Enclosing the natural occupation numbers of quartet AlP⁺

AlP⁺ has a bond of 2.50 Å, with z pointing from Al to P. Ĥ is the Coulomb Hamiltonian of 7 electrons (20 more are frozen) in 8 orbitals: 7σ² 8σ² 9σ¹ 3π² of Hartree–Fock (ROHF) in cc-pVTZ, and the 3 virtual combinations closest to the STO-3G space. Its rounded integrals define a finite-basis problem, not the continuum one. Energies are in mEh, with totals counted from E(ROHF) = −582.387 Eh. The spin-averaged Fock levels are 7σ −949 (91% on P), 8σ −633 (82% on Al), 9σ −391 (69% on P), 3π −382 (97% on P), 4π 16 (97% on Al) and 10σ 138 (77% on Al). Percentages are uncertified weights of orbitals on atoms and, below, of vectors in excitations i → a of the ROHF determinant (only the largest are listed).

ψ is the lowest of 352 ⁴A₂ states (in C₂v), and n₁ ≥ … ≥ n₈ are the eigenvalues of its spin-summed one-electron density matrix. Given sharp floors L under its energy and β under the next level, bound them from the energies E and occupations of trial states φ: configuration interaction truncated by excitation rank. Bounds are rounded outwards. Widths are taken from the printed bounds; other table entries, intermediate steps and diagnostics use unrounded values.

As an exception, sums of occupations come from their rounded bounds. The margin (±) from Weyl's inequality is rounded up.

The second ⁴A₂ level (83% 8σ → 9σ), rounded down, is β = 106. A verified Cholesky factorization of Ĥ − β plus a rank-one term proves that only ψ lies below it (this step needs the whole matrix, and is not timed below). A converged Temple bound gives L ≈ −35.7161. By Eckart, the angle between φ and ψ has sin²θ ≤ (E − L)/(β − L). Half of any orbital's occupation is a probability, sin²α, and no measurement separates two states by more than their angle, so α moves by at most θ. By min–max this holds for each n_k.

CISD lies 0.42141 above L, so θ ≤ arcsin √(0.42141/141.716) ≈ 0.05456. Its n₆ = 0.0242 has α = 0.1103, so ψ's lies between 2 sin²(0.1103 − θ) and 2 sin²(0.1103 + θ), in [0.006, 0.054]. Its n₂ = 1.9370 has α = 1.3924, so ψ's lies between 2 sin²(1.3924 − θ) and 2 sin²(1.3924 + θ), in [1.893, 1.970]. Weyl's inequality with the trace distance gives only n₆ = 0.0242 ± 0.110, which does not even prove it positive. The last column divides by the uncertified true n₆ = 0.0249.
φ | dimension | ms to find φ | E − L | θ ≤ | true θ (uncertified) | n₂ of φ | of ψ | n₆ of φ | of ψ | width/n₆
ROHF | 1 | <0.1 | 35.7 | 0.526 | 0.23 | 2 | [1.495, 2] | 0 | [0, 0.505] | 20
CIS | 14 | 0.2 | 26.5 | 0.448 | 0.19 | 1.9844 | [1.478, 2] | 0.0166 | [0, 0.527] | 21
CISD | 83 | 0.4 | 0.421 | 0.0546 | 0.018 | 1.9370 | [1.893, 1.970] | 0.0242 | [0.006, 0.054] | 1.9
CISDT | 220 | 2 | 0.0738 | 0.0229 | 0.0063 | 1.9358 | [1.918, 1.951] | 0.0248 | [0.015, 0.036] | 0.84
CISDTQ | 330 | 4 | 0.000602 | 0.00207 | 0.00046 | 1.9355 | [1.9340, 1.9370] | 0.0249 | [0.0239, 0.0259] | 0.080

With CISDTQ's θ ≤ 0.00207:
occupation | φ's natural orbital | in φ | α | in ψ
n₁ | 98% 7σ | 1.9937 | 1.5147 | [1.99324, 1.99418]
n₂ | 97% 8σ | 1.9355 | 1.3903 | [1.9340, 1.9370]
n₃ | 99% 9σ | 1.0001 | 0.7855 | [0.9960, 1.0043]
n₄, n₅ | 100% 3π | 0.9991 | 0.7849 | [0.9949, 1.0033]
n₆ | 100% 10σ | 0.0249 | 0.1118 | [0.0239, 0.0259]
n₇, n₈ | 100% 4π | 0.0238 | 0.1092 | [0.0228, 0.0247]

The weak occupations, from n₆ on, add up to [0.0695, 0.0753], while 7 less the others gives [0.057, 0.087]. Between 0.02 and 1.98, a common rule for choosing active orbitals, lie n₂ to n₈, and provably no others. Lowering L by 0.1 would widen n₆ to [0.014, 0.039], by 1 to [0.001, 0.076] and by 10 to [0, 0.264].

Varying Al–P, with new orbitals, CISDTQ gives:
Al–P | E − L | β − L | θ ≤ | n₂ of φ | of ψ | n₆ of φ | of ψ
2.20 Å | 0.00215 | 144 | 0.00387 | 1.9531 (8σ) | [1.9507, 1.9555] | 0.0219 (10σ) | [0.0203, 0.0236]
2.50 Å | 0.000602 | 142 | 0.00207 | 1.9355 (8σ) | [1.9340, 1.9370] | 0.0249 (10σ) | [0.0239, 0.0259]
2.90 Å | 0.000151 | 176 | 0.000927 | 1.9283 (8σ) | [1.9275, 1.9290] | 0.0252 (4π) | [0.02477, 0.02560]